A one-dimensional cluster A₂BC with contact forces

The real line holds two bosons A of mass 1, one particle B of mass 1 and one particle C of mass 2. H = Σpᵢ²/2mᵢ + Σgᵢⱼδ(xᵢ − xⱼ) over six pairs (ħ = 1), where g(AA) = −2, g(AB) = −2, g(AC) = −4 and g(BC) = −3. Is A₂BC stable, and where is the bottom E of its spectrum?

Decimal bounds, including those on the margin of stability, are rounded outwards (lower ones down, upper ones up). Percentages come from the printed bounds.

A pair of reduced mass μ has the cusp exp(−κ|x|), with κ = −μg: κ(AA) = 2 × 1/2 = 1, κ(AB) = 2 × 1/2 = 1, κ(AC) = 4 × 2/3 = 8/3 and κ(BC) = 3 × 2/3 = 2. So A₂ is bound at −½ × 1 × 2 = −1, AB is bound at −½ × 1 × 2 = −1, AC is bound at −½ × 8/3 × 4 = −16/3 and BC is bound at −½ × 2 × 3 = −3.

Hall–Post: the internal kinetic energy is the sum of the pairs' relative ones with weights (mᵢ + mⱼ)/5, and each weight divides that pair's energy. That gives E ≥ −1/(2/5) − 2 × 1/(2/5) − 2 × (16/3)/(3/5) − 3/(3/5) = −545/18 ≥ −30.2778.

Barta: E is at least the least Hψ/ψ of any positive ψ. The product ψ of the six cusps cancels every δ, and decays in each gap at the rate a = Σκ of the pairs spanning it. With vᵢ = −∂ᵢ ln ψ/mᵢ, the six orderings up to reflection have
ordering | a | v | Hψ/ψ = −Σ½mv² | probability
AABC | 14/3, 22/3, 22/3 | −14/3, −8/3, 0, 11/3 | −98/9 − 32/9 − 121/9 = −251/9 | 0.1116
AACB | 14/3, 22/3, 4 | −14/3, −8/3, 5/3, 4 | −98/9 − 32/9 − 25/9 − 8 = −227/9 | 0.2046
ABAC | 14/3, 20/3, 22/3 | −14/3, −2, −2/3, 11/3 | −98/9 − 2 − 2/9 − 121/9 = −239/9 | 0.1227
ABCA | 14/3, 20/3, 14/3 | −14/3, −2, 1, 14/3 | −98/9 − 2 − 1 − 98/9 = −223/9 | 0.1929
ACAB | 14/3, 20/3, 4 | −14/3, −1, 8/3, 4 | −98/9 − 1 − 32/9 − 8 = −211/9 | 0.2250
BAAC | 4, 20/3, 22/3 | −4, −8/3, −2/3, 11/3 | −8 − 32/9 − 2/9 − 121/9 = −227/9 | 0.1432
The least value, in AABC, proves E ≥ −251/9 ≥ −27.8889. The probabilities go as 1/Πa, and averaging with their unrounded values gives E ≤ −23711/941 ≤ −25.1976.

The v need not be a gradient. Squaring ∂ᵢ + mᵢvᵢ proves E ≥ −max Σ½mv² whenever the separation speeds of two neighbours, before and after their exchange, add up to at least −2g: 4 for AA, 4 for AB, 8 for AC and 6 for BC. The optimum rounds to this, with v reversed and negated in mirror images.
ordering | v | Σ½mv²
AABC | −4.49, −2.49, 0.04, 3.47 | 25.2218
AACB | −4.63, −2.63, 1.57, 4.14 | 25.2116
ABAC | −4.52, −2.05, −0.58, 3.57 | 25.22955
ABCA | −4.63, −2.05, 0.95, 4.8 | 25.2422
ACAB | −4.83, −1.05, 2.75, 4.17 | 25.24265
BAAC | −4.11, −2.58, −0.58, 3.64 | 25.19205
In ACAB, for instance, AC has 3.78 + 4.22 = 8 with CAAB, CA has 3.8 + 4.2 = 8 with AACB and AB has 1.42 + 2.58 = 4 with ACBA. Hence E ≥ −25.24265.

For an upper bound, let the rate in a gap depend freely on the two groups that it separates: a = 4.7 for A–ABC, 4.1 for B–A₂C, 7.2 for C–A₂B, 7.3 for A₂–BC and 6.7 for AB–AC.
ordering | probability | v | Σ½mv² | contacts Σga
AABC | 0.1152 | −4.7, −2.6, 0.1, 3.6 | 27.39 | −9.4 − 14.6 − 21.6 = −45.6
AACB | 0.2024 | −4.7, −2.6, 1.6, 4.1 | 25.39 | −9.4 − 29.2 − 12.3 = −50.9
ABAC | 0.1256 | −4.7, −2, −0.5, 3.6 | 26.13 | −9.4 − 13.4 − 28.8 = −51.6
ABCA | 0.1924 | −4.7, −2, 1, 4.7 | 25.09 | −9.4 − 20.1 − 18.8 = −48.3
ACAB | 0.2205 | −4.7, −1, 2.6, 4.1 | 23.83 | −18.8 − 26.8 − 8.2 = −53.8
BAAC | 0.1439 | −4.1, −2.6, −0.5, 3.6 | 24.87 | −8.2 − 13.4 − 28.8 = −50.4
The unrounded entries give E ≤ −25.2076, and sums of 3, 8 and 24 such functions, with identical particles told apart and then symmetrized, give −25.2114, −25.2141 and −25.2152 (0.49 s).

Against E ≤ −25.2152, relative gaps are 20% for Hall–Post, 11% for Barta and 0.038% for the unrounded v, whose bound is −25.2249 (10 ms). Uncertified, the optimum's multipliers (and the trial state) give probability 0.213 (0.218) to ACAB, 0.203 (0.204) to AACB and 0.192 (0.192) to ABCA, the trial state's three likeliest orderings, while ⟨δ⟩ is 2.43 (2.44) for AA, 2.32 (2.32) for AB, 3.43 (3.42) for AC and 2.97 (2.97) for BC.

The same bound on the fragments gives thresholds of at least −14.4876 for B + A₂C, at least −11.6954 for A + ABC, −19/3 for AB + AC, −4 for A₂ + BC and −4 for C + A₂B. So A₂BC is stable, by at least 10.7276, or about 43% of |E|.